A rational local energy for a hindered plane rotor

(a) A plane rotor has H = −d²/dθ² + V with V = (1/4) cos θ + (1/4) cos 2θ, on 2π-periodic functions and in units of its rotational constant. E₀ is its lowest energy. Bound E₀ by Barta's inequality, with a polynomial factor in the positive function, and by a trial state.
(b) As in (a), with V = (1/4) cos θ + (1/2) cos 2θ.
(c) As in (a), with V = (1/4) cos θ + cos 2θ.

Bounds are rounded outwards (lower ones down, upper ones up). Gaps and percentages come from the rounded numbers as printed.

(a) The ground state has no node, so work among states even in θ. With c = cos θ ∈ [−1, 1], V = c²/2 + c/4 − 1/4.

If ψ > 0 and U = Hψ/ψ, the energy of any gψ is ∫ψ²(g′² + Ug²), so E₀ ≥ inf U.

Take ψ = 1 − c/4. Then
  ψ′ = (1/4) sin θ
  ψ″ = c/4
  U = (−c³/8 + 7c²/16 + c/16 − 1/4)/(1 − c/4)
  (4 − c)(U + 1/4) = 7c²/4 − c³/2 = c²(7/4 − c/2) ≥ 0
so E₀ ≥ −1/4 = −0.25.

Take ψ = 1 − 7c/40 − 9c²/80. Then
  ψ′ = (9c/40 + 7/40) sin θ
  ψ″ = 9c²/20 + 7c/40 − 9/40
  U = (−9c⁴/160 − 37c³/320 + 11c²/320 + 19c/160 − 1/40)/(1 − 7c/40 − 9c²/80)
  (−9c² − 14c + 80)(U + 1/15) = −9c⁴/2 − 37c³/4 + 43c²/20 + 257c/30 + 10/3 = (1 − c)[(c + 2/3)²(9c/2 + 23/4) + 2(c + 29/60)² + 19/1800] + 3/10 ≥ 0
so E₀ ≥ −1/15 > −0.06667.

Upper bound. The mean energy of any trial state is at least E₀. Take ψ = 1 − c/4, so that ψ′ = (1/4) sin θ. Averaging over the normalized measure, ⟨cⁿ⁺²⟩/⟨cⁿ⟩ = (n + 1)/(n + 2) and odd moments vanish, so ⟨c²⟩ = 1/2 and ⟨c⁴⟩ = 3/8. Then
  norm = ⟨c²/16 − c/2 + 1⟩ = 1/32 + 1 = 33/32
  kinetic = ⟨−c²/16 + 1/16⟩ = −1/32 + 1/16 = 1/32
  potential = ⟨c⁴/32 − 15c³/64 + 23c²/64 + 3c/8 − 1/4⟩ = 3/256 + 23/128 − 1/4 = −15/256
and E₀ ≤ (1/32 − 15/256)/(33/32) = −7/264 < −0.02651.

A more flexible state does better. Take ψ = 1 − c/5 − c²/10, so that ψ′ = (c/5 + 1/5) sin θ. With ⟨c⁶⟩ = 5/16 as well,
  norm = ⟨c⁴/100 + c³/25 − 4c²/25 − 2c/5 + 1⟩ = 3/800 − 2/25 + 1 = 739/800
  kinetic = ⟨−c⁴/25 − 2c³/25 + 2c/25 + 1/25⟩ = −3/200 + 1/25 = 1/40
  potential = ⟨c⁶/200 + 9c⁵/400 − 29c⁴/400 − c³/4 + 11c²/25 + 7c/20 − 1/4⟩ = 1/640 − 87/3200 + 11/50 − 1/4 = −89/1600
and E₀ ≤ (1/40 − 89/1600)/(739/800) = −49/1478 < −0.03315.

So −0.06667 ≤ E₀ ≤ −0.03315, a gap of 14% of the zero-point energy (0.248). Numerically (uncertified) E₀ ≈ −0.033230. On the same scale the lower bounds −0.25000 and −0.06667 miss it by 87% and 13%, and the upper bounds −0.02651 and −0.03315 by 2.7% and 0.032%.

(b) With c = cos θ ∈ [−1, 1], V = c² + c/4 − 1/2.

Take ψ = 1 − c/4. Then
  ψ′ = (1/4) sin θ
  ψ″ = c/4
  U = (−c³/4 + 15c²/16 + c/8 − 1/2)/(1 − c/4)
  (4 − c)(U + 1/2) = 15c²/4 − c³ = c²(15/4 − c) ≥ 0
so E₀ ≥ −1/2 = −0.5.

Take ψ = 1 − c/8 − 7c²/32. Then
  ψ′ = (7c/16 + 1/8) sin θ
  ψ″ = 7c²/8 + c/8 − 7/16
  U = (−7c⁴/32 − 23c³/128 + 13c²/64 + 3c/16 − 1/16)/(1 − c/8 − 7c²/32)
  (−7c² − 4c + 32)(U + 3/28) = −7c⁴ − 23c³/4 + 23c²/4 + 39c/7 + 10/7 = (1 − c)[(c + 1)[7(c + 23/56)² + 31/448] + 5/28] ≥ 0
so E₀ ≥ −3/28 > −0.1072.

Upper bound, from the last function. Averaging over the normalized measure, ⟨cⁿ⁺²⟩/⟨cⁿ⟩ = (n + 1)/(n + 2) and odd moments vanish, so ⟨c²⟩ = 1/2, ⟨c⁴⟩ = 3/8 and ⟨c⁶⟩ = 5/16. Then
  norm = ⟨49c⁴/1024 + 7c³/128 − 27c²/64 − c/4 + 1⟩ = 147/8192 − 27/128 + 1 = 6611/8192
  kinetic = ⟨−49c⁴/256 − 7c³/64 + 45c²/256 + 7c/64 + 1/64⟩ = −147/2048 + 45/512 + 1/64 = 65/2048
  potential = ⟨49c⁶/1024 + 273c⁵/4096 − 885c⁴/2048 − 49c³/128 + 147c²/128 + 3c/8 − 1/2⟩ = 245/16384 − 2655/16384 + 147/256 − 1/2 = −597/8192
and E₀ ≤ (65/2048 − 597/8192)/(6611/8192) = −337/6611 < −0.0509.

So −0.1072 ≤ E₀ ≤ −0.0509, a gap of 12% of the zero-point energy (0.463). Numerically (uncertified) E₀ ≈ −0.05226. On the same scale the lower bounds −0.5000 and −0.1072 miss it by 97% and 12%, and the upper by 0.29%.

(c) With c = cos θ ∈ [−1, 1], V = 2c² + c/4 − 1.

Take ψ = 1 − c/4. Then
  ψ′ = (1/4) sin θ
  ψ″ = c/4
  U = (−c³/2 + 31c²/16 + c/4 − 1)/(1 − c/4)
  (4 − c)(U + 1) = 31c²/4 − 2c³ = c²(31/4 − 2c) ≥ 0
so E₀ ≥ −1.

Take ψ = 1 − 3c/40 − 3c²/8. Then
  ψ′ = (3c/4 + 3/40) sin θ
  ψ″ = 3c²/2 + 3c/40 − 3/4
  U = (−3c⁴/4 − 39c³/160 + 137c²/160 + c/4 − 1/4)/(1 − 3c/40 − 3c²/8)
  (−15c² − 3c + 40)(U + 7/25) = −30c⁴ − 39c³/4 + 601c²/20 + 229c/25 + 6/5 = (c + 3/20)²[(1 − c)(30c + 123/4) + 1/5] + (4029/8000 − 173c/1600) ≥ 0
so E₀ ≥ −7/25 = −0.28.

Upper bound, from the last function. Averaging over the normalized measure, ⟨cⁿ⁺²⟩/⟨cⁿ⟩ = (n + 1)/(n + 2) and odd moments vanish, so ⟨c²⟩ = 1/2, ⟨c⁴⟩ = 3/8 and ⟨c⁶⟩ = 5/16. Then
  norm = ⟨9c⁴/64 + 9c³/160 − 1191c²/1600 − 3c/20 + 1⟩ = 27/512 − 1191/3200 + 1 = 8711/12800
  kinetic = ⟨−9c⁴/16 − 9c³/80 + 891c²/1600 + 9c/80 + 9/1600⟩ = −27/128 + 891/3200 + 9/1600 = 117/1600
  potential = ⟨9c⁶/32 + 189c⁵/1280 − 5169c⁴/3200 − 3471c³/6400 + 4331c²/1600 + 2c/5 − 1⟩ = 45/512 − 15507/25600 + 4331/3200 − 1 = −4209/25600
and E₀ ≤ (117/1600 − 4209/25600)/(8711/12800) = −2337/17422 < −0.134.

So −0.280 ≤ E₀ ≤ −0.134, a gap of 17% of the zero-point energy (0.871). Numerically (uncertified) E₀ ≈ −0.1366. On the same scale the lower bounds −1.000 and −0.280 miss it by 99% and 16%, and the upper by 0.30%.